Bounds on the magnetization of the Kondo lattice model on the two-leg ladder at n = 1

Spin-½ electrons move on an infinite one-dimensional lattice with sites A and B in each cell. Each site i also has a localized spin ½, labelled i′. Each cell's bonds, with the far end's cell offset in brackets, are of two types:
  α (legs): A–A(1), B–B(1), with t = 1
  β (rungs): A–B, with t = 0.7
Each site has three bonds.

  H = −Σ_bonds t T_ij + Σ_sites J_K S_i·S_i′,

with T_ij = Σ_σ (c†_iσ c_jσ + h.c.) and S_i the spin at i. Here J_K = −8. There is n = 1 electron per site. Let m be twice the total Sᶻ per site, and e(m) the lowest energy per site at that m. How large can m be in a ground state, with and without a field term −b m?

Bounds are rounded outwards (lower ones down, upper ones up), the lines' intercepts down and trial values Φ up; a tiny safety margin can shift even round values. Percentages come from the printed numbers, and the percentage of saturation is rounded up.

Lower bounds come from Anderson's argument. In a symmetry-averaged state equivalent terms have equal means, so one cell of H − 2bSᶻ has the same mean as any cluster operator h with the same total coefficient for each type of term. That mean is at least the lowest level of h over all particle numbers. All sites are equivalent. The coefficients are optimized on the sites A0 B0 A1, and then on A0 A1 B1 A2, there with T_ij and S_i·S_j allowed on further pairs, in 0.7 s a point. Sites are named by position, so B1 is site B of cell 1. Upper bounds are from matrix-product states of bond dimension up to 56. The gap between the two is given relative to the energy 0.544 that the lowest trial state gains over uncorrelated sites, filled at random so as to minimize just the on-site terms. These have energy −2.000.

At m = 1/2, with sites numbered from 1 as listed, the coefficients on three sites, at b = 0.16, round to
  h = −2 T_13 − 0.7 T_12 − 11.72 S_1·S_1′ − 0.05 S_2·S_2′ − 4.23 S_3·S_3′ − 0.24 Sᶻ_1 + 0.04 Sᶻ_2 − 0.44 Sᶻ_3 − 0.41 Sᶻ_1′ + 0.01 Sᶻ_2′ − 0.24 Sᶻ_3′.
With 0, 1, 2, … electrons the lowest levels are about −0.33, −4.76, −6.21, −6.285, −6.21, −4.76, −0.33. The proved minimum gives e ≥ [−6.2851 + 0.16]/2 ≥ −3.063. A separate certificate, not shown, has less rounded coefficients, and its own minimum over all particle numbers gives −3.060.

At m = 5/3, the coefficients on three sites, at b = 1.21, round to
  h = −2 T_13 − 0.7 T_12 − 10.76 S_1·S_1′ − 5.24 S_3·S_3′ − 1.92 Sᶻ_1 − 0.91 Sᶻ_2 − 2.01 Sᶻ_3 − 3.26 Sᶻ_1′ − 1.58 Sᶻ_3′.
The levels are about −2.42, −7.58, −8.68, −8.842, −8.68, −7.58, −2.42. The proved minimum gives e ≥ [−8.8419 + 1.21 × 10/3]/2 ≥ −2.405.

The table's other lower bounds, including all those on 4 sites, come from separate certificates that are not shown. Unless stated otherwise, what follows uses the better lower bound in each row. Full polarization is m = 2. Each certificate holds at every m, as a line of slope b below e(m).
m | lower bound, 3 sites | lower bound, 4 sites | upper bound | gap | the better bound's line
0 | −3.116 | −2.702 | −2.544 | 29% | −2.702
1/2 | −3.060 | −2.691 | −2.511 | 33% | −2.717 + 0.051m
1 | −2.962 | −2.656 | −2.451 | 38% | −2.744 + 0.088m
4/3 | −2.808 | −2.611 | −2.377 | 43% | −2.875 + 0.198m
3/2 | −2.606 | −2.561 | −2.324 | 44% | −3.572 + 0.674m
5/3 | −2.405 | −2.375 | −2.255 | 22% | −4.245 + 1.122m
The fully polarized state is a single product state, with e(2) = −2 exactly.

Without a field, no line may lie above a trial energy at the ground state's m. Here the state with m = 0 reaches −2.544, so m ≤ (−2.544 + 4.245)/1.122 ≤ 1.52. That is 76% of saturation at most. By convexity and spin reversal e(0) is the minimum, so full polarization costs at least −2.000 + 2.544 = 0.544 and at most −2.000 + 2.702 = 0.702 per site. To beat the state with m = 5/3, saturation needs b ≥ (−2.000 + 2.255)/(1/3) ≥ 0.765.

In a field, m minimizes e − bm. A line a + sm and a trial value Φ of e − bm then require a + (s − b)m ≤ Φ.
  At b = 0.2 the state with m = 1 reaches −2.651, so m ≤ (−2.651 + 4.245)/(1.122 − 0.2) ≤ 1.73.
  At b = 0.4 the state with m = 3/2 reaches −2.924, so m ≥ (−2.924 + 2.717)/(0.051 − 0.4) ≥ 0.59 and m ≤ (−2.924 + 4.245)/(1.122 − 0.4) ≤ 1.83.
  At b = 0.7 the state with m = 5/3 reaches −3.421, so m ≥ (−3.421 + 2.744)/(0.088 − 0.7) ≥ 1.10 and m ≤ (−3.421 + 4.245)/(1.122 − 0.7) ≤ 1.96.
  At b = 0.9 the state with m = 2 reaches −3.800, so m ≥ (−3.800 + 2.875)/(0.198 − 0.9) ≥ 1.31.

Convexity also brackets the field that holds a given m between chords (lower limits under 0.01 are left out):
  m = 1/2: b ≤ (−2.324 + 2.691) ≤ 0.37
  m = 1: b ≤ (−2.255 + 2.656)/(2/3) ≤ 0.61
  m = 4/3: b ≤ (−2.000 + 2.611)/(2/3) ≤ 0.92
  m = 3/2: b ≤ (−2.000 + 2.561)/0.5 ≤ 1.13
  m = 5/3: b ≥ (−2.375 + 2.511)/(7/6) ≥ 0.11 and b ≤ (−2.000 + 2.375)/(1/3) ≤ 1.13